Conserved strings in an Ising model with transverse fields on some sites on a sawtooth ring of three triangles

Each site has a spin ½ with Pauli matrices X, Y, Z, and a string is a product of these. Find the lowest eigenvalue E₀, and the next, of
  (a) H = 3Z₁Z₂ + 3Z₁Z₃ + 3Z₁Z₅ + 3Z₁Z₆ + 3Z₂Z₃ + 3Z₃Z₄ + 3Z₃Z₅ + 3Z₄Z₅ + 3Z₅Z₆ − 2X₁ − 4X₄
  (b) H = −2Z₁Z₂ − 2Z₁Z₃ − 2Z₁Z₅ − 2Z₁Z₆ − 2Z₂Z₃ − 2Z₃Z₄ − 2Z₃Z₅ − 2Z₄Z₅ − 2Z₅Z₆ − 2X₃ − 3X₆
  (c) H = −3Z₁Z₂ − 3Z₁Z₃ − 3Z₁Z₅ − 3Z₁Z₆ − 3Z₂Z₃ − 3Z₃Z₄ − 3Z₃Z₅ − 3Z₄Z₅ − 3Z₅Z₆ − 2X₂ − 3X₆

Lower bounds are rounded down. Percentages come from the rounded numbers as printed.

(a) A sum Σ aP of mutually anticommuting strings squares to Σ a², so it is at least −√(Σ a²). Splitting the terms into such groups,
  −2X₁ + 3Z₁Z₂ ≥ −√(4 + 9) = −√13
  −4X₄ + 3Z₃Z₄ ≥ −√(16 + 9) = −5
  3Z₁Z₃ + 3Z₂Z₃ + 3Z₁Z₅ + 3Z₃Z₅ + 3Z₄Z₅ + 3Z₁Z₆ + 3Z₅Z₆ ≥ −21 (term by term)
and E₀ ≥ −26 − √13 ≥ −29.6056.

The independent strings q₁ = Z₂Z₃, q₂ = Z₂Z₅ and q₃ = Z₂Z₆ commute with each other and with every term, so each can be set to ±1. Since Z₁Z₃ = q₁·Z₁Z₂, Z₁Z₅ = q₂·Z₁Z₂, Z₁Z₆ = q₃·Z₁Z₂, Z₄Z₅ = q₁q₂·Z₃Z₄, Z₂Z₃ = q₁, Z₃Z₅ = q₁q₂, Z₅Z₆ = q₂q₃,
  H = 3q₁ + 3q₁q₂ + 3q₂q₃ + (3 + 3q₁ + 3q₂ + 3q₃)Z₁Z₂ − 2X₁ + (3 + 3q₁q₂)Z₃Z₄ − 4X₄.
Here Z₁Z₂ and X₁ anticommute, and Z₃Z₄ and X₄ anticommute, while the two groups commute. In a sector both groups and their product are traceless, so each gives a square root with either sign.

Each row is a sector. Its lowest level is the constant, if any, minus the length of each vector of coefficients.
q₁ q₂ q₃ | constant | coefficients of Z₁Z₂, X₁ | coefficients of Z₃Z₄, X₄ | lowest level
+ + + | 9 | (12, −2) | (6, −4) | 9 − 2√13 − 2√37 ≈ −10.377
+ + − | 3 | (6, −2) | (6, −4) | 3 − 2√10 − 2√13 ≈ −10.536
+ − + | −3 | (6, −2) | (0, −4) | −7 − 2√10 ≈ −13.325
+ − − | 3 | (0, −2) | (0, −4) | −3
− + + | −3 | (6, −2) | (0, −4) | −7 − 2√10 ≈ −13.325
− + − | −9 | (0, −2) | (0, −4) | −15
− − + | −3 | (0, −2) | (6, −4) | −5 − 2√13 ≈ −12.211
− − − | 3 | (−6, −2) | (6, −4) | 3 − 2√10 − 2√13 ≈ −10.536

Each choice of the q's and of the roots' signs holds two states. So E₀ = −15, with two states. The next level is −7 − 2√10, and the gap is 8 − 2√10 ≈ 1.6754. The first bound was 97% too low.

(b) Grouping the terms,
  −2X₃ − 2Z₁Z₃ ≥ −√(4 + 4) = −2√2
  −3X₆ − 2Z₁Z₆ ≥ −√(9 + 4) = −√13
  −2Z₁Z₂ − 2Z₂Z₃ − 2Z₃Z₄ − 2Z₁Z₅ − 2Z₃Z₅ − 2Z₄Z₅ − 2Z₅Z₆ ≥ −14 (term by term)
and E₀ ≥ −14 − 2√2 − √13 ≥ −20.4340.

The independent strings q₁ = Z₁Z₂, q₂ = Z₁Z₄ and q₃ = Z₁Z₅ commute with each other and with every term, so each can be set to ±1. Since Z₂Z₃ = q₁·Z₁Z₃, Z₃Z₄ = q₂·Z₁Z₃, Z₃Z₅ = q₃·Z₁Z₃, Z₅Z₆ = q₃·Z₁Z₆, Z₁Z₂ = q₁, Z₁Z₅ = q₃, Z₄Z₅ = q₂q₃,
  H = −2q₁ − 2q₃ − 2q₂q₃ + (−2 − 2q₁ − 2q₂ − 2q₃)Z₁Z₃ − 2X₃ + (−2 − 2q₃)Z₁Z₆ − 3X₆.
Here Z₁Z₃ and X₃ anticommute, and Z₁Z₆ and X₆ anticommute, while the two groups commute. In a sector both groups and their product are traceless, so each gives a square root with either sign.

q₁ q₂ q₃ | constant | coefficients of Z₁Z₃, X₃ | coefficients of Z₁Z₆, X₆ | lowest level
+ + + | −6 | (−8, −2) | (−4, −3) | −11 − 2√17 ≈ −19.246
+ + − | 2 | (−4, −2) | (0, −3) | −1 − 2√5 ≈ −5.472
+ − + | −2 | (−4, −2) | (−4, −3) | −7 − 2√5 ≈ −11.472
+ − − | −2 | (0, −2) | (0, −3) | −7
− + + | −2 | (−4, −2) | (−4, −3) | −7 − 2√5 ≈ −11.472
− + − | 6 | (0, −2) | (0, −3) | 1
− − + | 2 | (0, −2) | (−4, −3) | −5
− − − | 2 | (4, −2) | (0, −3) | −1 − 2√5 ≈ −5.472

Each choice of the q's and of the roots' signs holds two states. So E₀ = −11 − 2√17 ≈ −19.2462, with two states. The next level is −7 − 2√5, and the gap is 4 − 2√5 + 2√17 ≈ 7.7741. The first bound was 6.2% too low.

(c) Grouping the terms,
  −2X₂ − 3Z₁Z₂ ≥ −√(4 + 9) = −√13
  −3X₆ − 3Z₁Z₆ ≥ −√(9 + 9) = −3√2
  −3Z₁Z₃ − 3Z₂Z₃ − 3Z₃Z₄ − 3Z₁Z₅ − 3Z₃Z₅ − 3Z₄Z₅ − 3Z₅Z₆ ≥ −21 (term by term)
and E₀ ≥ −21 − 3√2 − √13 ≥ −28.8482.

The independent strings q₁ = Z₁Z₃, q₂ = Z₃Z₄ and q₃ = Z₁Z₅ commute with each other and with every term, so each can be set to ±1. Since Z₂Z₃ = q₁·Z₁Z₂, Z₅Z₆ = q₃·Z₁Z₆, Z₁Z₃ = q₁, Z₁Z₅ = q₃, Z₃Z₄ = q₂, Z₃Z₅ = q₁q₃, Z₄Z₅ = q₁q₂q₃,
  H = −3q₁ − 3q₃ − 3q₂ − 3q₁q₃ − 3q₁q₂q₃ + (−3 − 3q₁)Z₁Z₂ − 2X₂ + (−3 − 3q₃)Z₁Z₆ − 3X₆.
Here Z₁Z₂ and X₂ anticommute, and Z₁Z₆ and X₆ anticommute, while the two groups commute. In a sector both groups and their product are traceless, so each gives a square root with either sign.

q₁ q₂ q₃ | constant | coefficients of Z₁Z₂, X₂ | coefficients of Z₁Z₆, X₆ | lowest level
+ + + | −15 | (−6, −2) | (−6, −3) | −15 − 3√5 − 2√10 ≈ −28.033
+ + − | 3 | (−6, −2) | (0, −3) | −2√10 ≈ −6.325
+ − + | −3 | (−6, −2) | (−6, −3) | −3 − 3√5 − 2√10 ≈ −16.033
+ − − | 3 | (−6, −2) | (0, −3) | −2√10 ≈ −6.325
− + + | 3 | (0, −2) | (−6, −3) | 1 − 3√5 ≈ −5.708
− + − | −3 | (0, −2) | (0, −3) | −8
− − + | 3 | (0, −2) | (−6, −3) | 1 − 3√5 ≈ −5.708
− − − | 9 | (0, −2) | (0, −3) | 4

Each choice of the q's and of the roots' signs holds two states. So E₀ = −15 − 3√5 − 2√10 ≈ −28.0328, with two states. The next level is −3 − 3√5 − 2√10, and the gap is 12. The first bound was 2.9% too low.